A lower bound worked in full for triplet SiCO with C–O at 2.3 Å, (4e, 4o)

The model geometry, chosen for the triplet, is linear, with these bond lengths in Å: C–O 1.16; Si–C 1.82. From there C–O is set to 2.3 Å, the pieces moving rigidly. H is the Coulomb Hamiltonian of 4 electrons in the 4 natural orbitals of a ³A₂ CASSCF/cc-pVDZ solution, with 12 inner orbitals (8 a₁, 2 b₁, 2 b₂) kept full.

Orbitals (C2v labels; main atomic weights):
1 (a₁): σ(C–O); C 2p 47%, C 2s 30%
2 (b₁), 3 (b₂): π(Si–C); C 2p 61%, Si 3p 37%
4 (a₁): σ*(C–O); O 2p 65%, C 2p 11%, non-valence 20%

With E_pq = Σ_σ a†_pσ a_qσ, and leaving out the constant energy of the nuclei and inner orbitals, H = Σ h_pq E_pq + ½ Σ (pq|rs)(E_pq E_rs − δ_qr E_ps). The integrals below, rounded to whole millihartrees (mEh), define this finite model, whose lower bounds say nothing about the continuum. Those not related to them by permutation symmetry are zero.
h₁₁ = −1632, h₂₂ = −1448, h₃₃ = −1448, h₄₄ = −1047, h₁₄ = 313
(11|11) = 504, (22|22) = 404, (33|33) = 404, (44|44) = 532, (11|22) = 356, (11|33) = 356, (11|44) = 453, (22|33) = 369, (22|44) = 285, (33|44) = 285
(12|12) = 23, (13|13) = 23, (14|14) = 137, (23|23) = 17, (24|24) = 7, (34|34) = 7
(11|14) = −110, (12|24) = −10, (13|34) = −10, (14|22) = −97, (14|33) = −97, (14|44) = −10

Enclose its lowest triplet energy E by a trial state and a certificate short enough to check.

Energy bounds are rounded outwards (lower ones down, upper ones up), and floors on eigenvalues and the certificate's constant are rounded down. Gaps come from the printed energies.

The determinant Φ with occupations |2110⟩ and parallel open spins has E₀ = 2h₁₁ + h₂₂ + h₃₃ + (11|11) + 2(11|22) + 2(11|33) + (22|33) − (12|12) − (13|13) − (23|23) = −3926. These orthogonal functions have its spin:
E₄₁²Φ/2, with coupling to Φ (14|14) = 137, lies −2h₁₁ + 2h₄₄ − (11|11) + (44|44) − 2(11|22) − 2(11|33) + 2(22|44) + 2(33|44) + (12|12) + (13|13) − (24|24) − (34|34) = 946 above it
E₂₁E₄₂Φ, with squared norm 2 and coupling to Φ −h₁₄ − (11|14) + 2(12|24) + (13|34) − (14|22) − (14|33) = −39
E₄₃E₃₁Φ, with squared norm 2 and coupling to Φ h₁₄ + (11|14) + (13|34) + (14|22) + (14|33) = −1
On Φ and these, H − E₀ has the lower triangle [0; 137, 946; −39, −99, 758; −1, 139, −124, 694]. The coefficients 1, −0.14, 0.04, 0.03 give E ≤ −3926 − 21.5174/1.0246 ≤ −3947.00. Full CI, which is numerically exact, gives E ≤ −3947.032, so the correlation energy E₀ − E is 21.032 mEh.

On 4 electrons, H is a sum over pairs of K = (h + h′)/3 + v, where h and h′ act on the pair's two electrons and v is their repulsion. A triplet has on average 2 singlet and 4 triplet pairs. Each costs at least K's lowest eigenvalue for its spin (the D condition). The normalized pair 11 has 2×(−1632)/3 + 504 = −584.0, and 12 has (−1632 − 1448)/3 + 356 ± 23. Here are K's blocks, as rounded lower triangles, each with a floor on its eigenvalues that was proved by exact elimination.
Singlet 11, 14, 22, 33, 44: [−584.0; −8.0, −303.0; 23.0, −14.1, −561.3; 23.0, −14.1, 17.0, −561.3; 137.0, 133.4, 7.0, 7.0, −166.0] ≥ −638.5
Singlet 12, 24: [−647.7; −2.7, −539.7] ≥ −647.8
Singlet 13, 34: [−647.7; −2.7, −539.7] ≥ −647.8
Singlet 23: at least −579.4
Triplet 12, 24: [−693.7; −17.3, −553.7] ≥ −695.9
Triplet 13, 34: [−693.7; −17.3, −553.7] ≥ −695.9
Triplet 14: −577.0
Triplet 23: at least −613.4
So E ≥ −2×647.8 − 4×695.9 = −4079.2, a gap of 628% of the correlation energy.

Holes give the Q condition. The full shell has the Fock elements F₁₁ = −1632 + 504 + 2×356 − 23 + 2×356 − 23 + 2×453 − 137 = 1019, F₂₂ = −1448 + 404 + 2×356 − 23 + 2×369 − 17 + 2×285 − 7 = 929, F₃₃ = −1448 + 404 + 2×356 − 23 + 2×369 − 17 + 2×285 − 7 = 929, F₄₄ = −1047 + 532 + 2×453 − 137 + 2×285 − 7 + 2×285 − 7 = 1380 and F₁₄ = −175, and the energy tr(h + F) = −1318. Its 4 holes have −F for h and the same repulsion, and form 2 singlet and 4 triplet pairs.
Singlet 11, 14, 22, 33, 44: [−175.3; −73.1, −209.7; 23.0, −14.1, −215.3; 23.0, −14.1, 17.0, −215.3; 137.0, 68.4, 7.0, 7.0, −388.0] ≥ −487.1
Singlet 12, 24: [−270.3; −48.7, −477.7] ≥ −488.6
Singlet 13, 34: [−270.3; −48.7, −477.7] ≥ −488.6
Singlet 23: at least −233.4
Triplet 12, 24: [−316.3; 28.7, −491.7] ≥ −496.3
Triplet 13, 34: [−316.3; 28.7, −491.7] ≥ −496.3
Triplet 14: at least −483.7
Triplet 23: at least −267.4
So E ≥ −1318 − 2×488.6 − 4×496.3 = −4280.4, a gap of 1585%.

Subtracting squares first does better. Let γ_pq = ⟨E_pq⟩ and Γ_pq,rs = Σ_στ ⟨a†_pσ a†_qτ a_sτ a_rσ⟩ = Γ_qp,sr = Γ_rs,pq in a real state, so that ⟨H⟩ = Σ h_pq γ_pq + ½ Σ (pr|qs) Γ_pq,rs. ‖B‖² is ⟨B†B⟩ summed over any spin components, P†_pq = a†_p↑a†_q↓ + a†_q↑a†_p↓ (one term if p = q), and σ_pq = a†_p σ a_q with Pauli's matrices.
s₁ = ‖P†₁₁ − 0.8P†₁₄ + 0.63P†₂₂ + 0.15P†₄₄‖² = 2.6994 − 1.64γ₁₁ − 0.3969γ₂₂ − 0.6625γ₄₄ + 1.84γ₁₄ + 0.5Γ₁₁,₁₁ + 0.64Γ₁₄,₁₄ + 0.64Γ₁₄,₄₁ + 0.19845Γ₂₂,₂₂ + 0.01125Γ₄₄,₄₄ − 1.6Γ₁₁,₁₄ + 0.63Γ₁₁,₂₂ + 0.15Γ₁₁,₄₄ − 1.008Γ₁₄,₂₂ − 0.24Γ₁₄,₄₄ + 0.0945Γ₂₂,₄₄
s₂ = ‖P†₃₃ + 0.96P†₁₁ + 0.14P†₄₄‖² = 1.9412 − 0.9216γ₁₁ − γ₃₃ − 0.0196γ₄₄ + 0.4608Γ₁₁,₁₁ + 0.5Γ₃₃,₃₃ + 0.0098Γ₄₄,₄₄ + 0.96Γ₁₁,₃₃ + 0.1344Γ₁₁,₄₄ + 0.14Γ₃₃,₄₄
s₃ = ‖σ₁₄ − 0.15σ₄₁ + 0.04σ₂₂ + 0.04σ₃₃‖² = 0.0675γ₁₁ + 0.0048γ₂₂ + 0.0048γ₃₃ + 3γ₄₄ − 2.045Γ₁₄,₁₄ − 1.0225Γ₁₄,₄₁ − 0.0048Γ₂₂,₂₂ − 0.0032Γ₂₃,₂₃ − 0.0064Γ₂₃,₃₂ − 0.0048Γ₃₃,₃₃ + 0.9Γ₁₁,₄₄ − 0.136Γ₁₂,₂₄ − 0.068Γ₁₂,₄₂ − 0.136Γ₁₃,₃₄ − 0.068Γ₁₃,₄₃
s₄ = ‖E₄₄ − 0.94E₂₂ + 0.92E₁₁ − 0.89E₃₃‖² = 0.8464γ₁₁ + 0.8836γ₂₂ + 0.7921γ₃₃ + γ₄₄ + 0.8464Γ₁₁,₁₁ − 1.7296Γ₁₂,₁₂ − 1.6376Γ₁₃,₁₃ + 1.84Γ₁₄,₁₄ + 0.8836Γ₂₂,₂₂ + 1.6732Γ₂₃,₂₃ − 1.88Γ₂₄,₂₄ + 0.7921Γ₃₃,₃₃ − 1.78Γ₃₄,₃₄ + Γ₄₄,₄₄
s₅ = ‖P†₁₂ − 0.1P†₂₄‖² = 2.02 − γ₁₁ − 1.01γ₂₂ − 0.01γ₄₄ + 0.2γ₁₄ + Γ₁₂,₁₂ + Γ₁₂,₂₁ + 0.01Γ₂₄,₂₄ + 0.01Γ₂₄,₄₂ − 0.2Γ₁₂,₂₄ − 0.2Γ₁₂,₄₂
s₆ = ‖P†₁₃ − 0.1P†₃₄‖² = 2.02 − γ₁₁ − 1.01γ₃₃ − 0.01γ₄₄ + 0.2γ₁₄ + Γ₁₃,₁₃ + Γ₁₃,₃₁ + 0.01Γ₃₄,₃₄ + 0.01Γ₃₄,₄₃ − 0.2Γ₁₃,₃₄ − 0.2Γ₁₃,₄₃
s₇ = ‖P†₂₂ + 0.35P†₁₄ − 0.34P†₁₁ − 0.05P†₄₄‖² = 1.3631 − 0.2381γ₁₁ − γ₂₂ − 0.125γ₄₄ + 0.273γ₁₄ + 0.0578Γ₁₁,₁₁ + 0.1225Γ₁₄,₁₄ + 0.1225Γ₁₄,₄₁ + 0.5Γ₂₂,₂₂ + 0.00125Γ₄₄,₄₄ − 0.238Γ₁₁,₁₄ − 0.34Γ₁₁,₂₂ + 0.017Γ₁₁,₄₄ + 0.7Γ₁₄,₂₂ − 0.035Γ₁₄,₄₄ − 0.05Γ₂₂,₄₄

In ⟨H⟩ − 36s₁ − 21.4s₂ − 105.7s₃ − 17s₄ − 16.2s₅ − 16.2s₆ − 4s₇, these coefficients change:
constant: −2.6994×36 − 1.9412×21.4 − 2.02×16.2 − 2.02×16.2 − 1.3631×4 ≥ −209.63
γ₁₁: −1632 + 1.64×36 + 0.9216×21.4 − 0.0675×105.7 − 0.8464×17 + 16.2 + 16.2 + 0.2381×4 ≈ −1541.41
γ₂₂: −1448 + 0.3969×36 − 0.0048×105.7 − 0.8836×17 + 1.01×16.2 + 4 ≈ −1428.88
γ₃₃: −1448 + 21.4 − 0.0048×105.7 − 0.7921×17 + 1.01×16.2 ≈ −1424.21
γ₄₄: −1047 + 0.6625×36 + 0.0196×21.4 − 3×105.7 − 17 + 0.01×16.2 + 0.01×16.2 + 0.125×4 ≈ −1356.01
γ₁₄: 626 − 1.84×36 − 0.2×16.2 − 0.2×16.2 − 0.273×4 ≈ 552.19
Γ₁₁,₁₁: 252 − 0.5×36 − 0.4608×21.4 − 0.8464×17 − 0.0578×4 ≈ 209.52
Γ₁₂,₁₂: 356 + 1.7296×17 − 16.2 ≈ 369.2
Γ₁₂,₂₁: 23 − 16.2 = 6.8
Γ₁₃,₁₃: 356 + 1.6376×17 − 16.2 ≈ 367.64
Γ₁₃,₃₁: 23 − 16.2 = 6.8
Γ₁₄,₁₄: 453 − 0.64×36 + 2.045×105.7 − 1.84×17 − 0.1225×4 ≈ 614.35
Γ₁₄,₄₁: 137 − 0.64×36 + 1.0225×105.7 − 0.1225×4 ≈ 221.55
Γ₂₂,₂₂: 202 − 0.19845×36 + 0.0048×105.7 − 0.8836×17 − 0.5×4 ≈ 178.34
Γ₂₃,₂₃: 369 + 0.0032×105.7 − 1.6732×17 ≈ 340.89
Γ₂₃,₃₂: 17 + 0.0064×105.7 ≈ 17.68
Γ₂₄,₂₄: 285 + 1.88×17 − 0.01×16.2 ≈ 316.8
Γ₂₄,₄₂: 7 − 0.01×16.2 ≈ 6.84
Γ₃₃,₃₃: 202 − 0.5×21.4 + 0.0048×105.7 − 0.7921×17 ≈ 178.34
Γ₃₄,₃₄: 285 + 1.78×17 − 0.01×16.2 ≈ 315.1
Γ₃₄,₄₃: 7 − 0.01×16.2 ≈ 6.84
Γ₄₄,₄₄: 266 − 0.01125×36 − 0.0098×21.4 − 17 − 0.00125×4 ≈ 248.38
Γ₁₁,₁₄: −220 + 1.6×36 + 0.238×4 ≈ −161.45
Γ₁₁,₂₂: 23 − 0.63×36 + 0.34×4 = 1.68
Γ₁₁,₃₃: 23 − 0.96×21.4 ≈ 2.46
Γ₁₁,₄₄: 137 − 0.15×36 − 0.1344×21.4 − 0.9×105.7 − 0.017×4 ≈ 33.53
Γ₁₂,₂₄: −20 + 0.136×105.7 + 0.2×16.2 ≈ −2.38
Γ₁₂,₄₂: −194 + 0.068×105.7 + 0.2×16.2 ≈ −183.57
Γ₁₃,₃₄: −20 + 0.136×105.7 + 0.2×16.2 ≈ −2.38
Γ₁₃,₄₃: −194 + 0.068×105.7 + 0.2×16.2 ≈ −183.57
Γ₁₄,₂₂: −20 + 1.008×36 − 0.7×4 ≈ 13.49
Γ₁₄,₄₄: −20 + 0.24×36 + 0.035×4 = −11.22
Γ₂₂,₄₄: 7 − 0.0945×36 + 0.05×4 ≈ 3.8
Γ₃₃,₄₄: 7 − 0.14×21.4 ≈ 4
Sharing each, unrounded, among its equal moments gives new integrals, and a new K.
Singlet 11, 14, 22, 33, 44: [−608.57; 15.99, −129.91; 1.68, 9.54, −595.90; 2.46, −14.14, 17.00, −592.79; 33.53, 122.22, 3.80, 4.00, −407.24] ≥ −614.19
Singlet 12, 24: [−614.09; −0.95, −604.66] ≥ −614.19
Singlet 13, 34: [−614.10; −0.95, −604.80] ≥ −614.20
Singlet 23: at least −592.46
Triplet 12, 24: [−627.69; −1.44, −618.33] ≥ −627.91
Triplet 13, 34: [−627.70; −1.44, −618.48] ≥ −627.92
Triplet 14: at least −573.01
Triplet 23: at least −627.82
So E ≥ −209.63 − 2×614.20 − 4×627.92 = −3949.71, a gap of 13%, and with the short trial state −3949.71 ≤ E ≤ −3947.00.

What each square buys, with the weights optimized afresh each time:
square | E ≥ with those up to it | E ≥ with all but it
s₁ | −4049.2 | −3980.7
s₂ | −4029.8 | −3974.8
s₃ | −4015.0 | −3967.5
s₄ | −3989.6 | −4010.4
s₅ | −3973.4 | −3967.8
s₆ | −3952.4 | −3973.4
s₇ | −3948.8 | −3952.4

A semidefinite program over all squares of aa, a†a† and a†a (DQG) certifies −3947.855 (a gap of 3.9%, in 0.02 s). Adding T1 and T2′, the sums of two squares of cubic operators whose three-electron terms cancel, gives −3947.033 (exact but for rounding).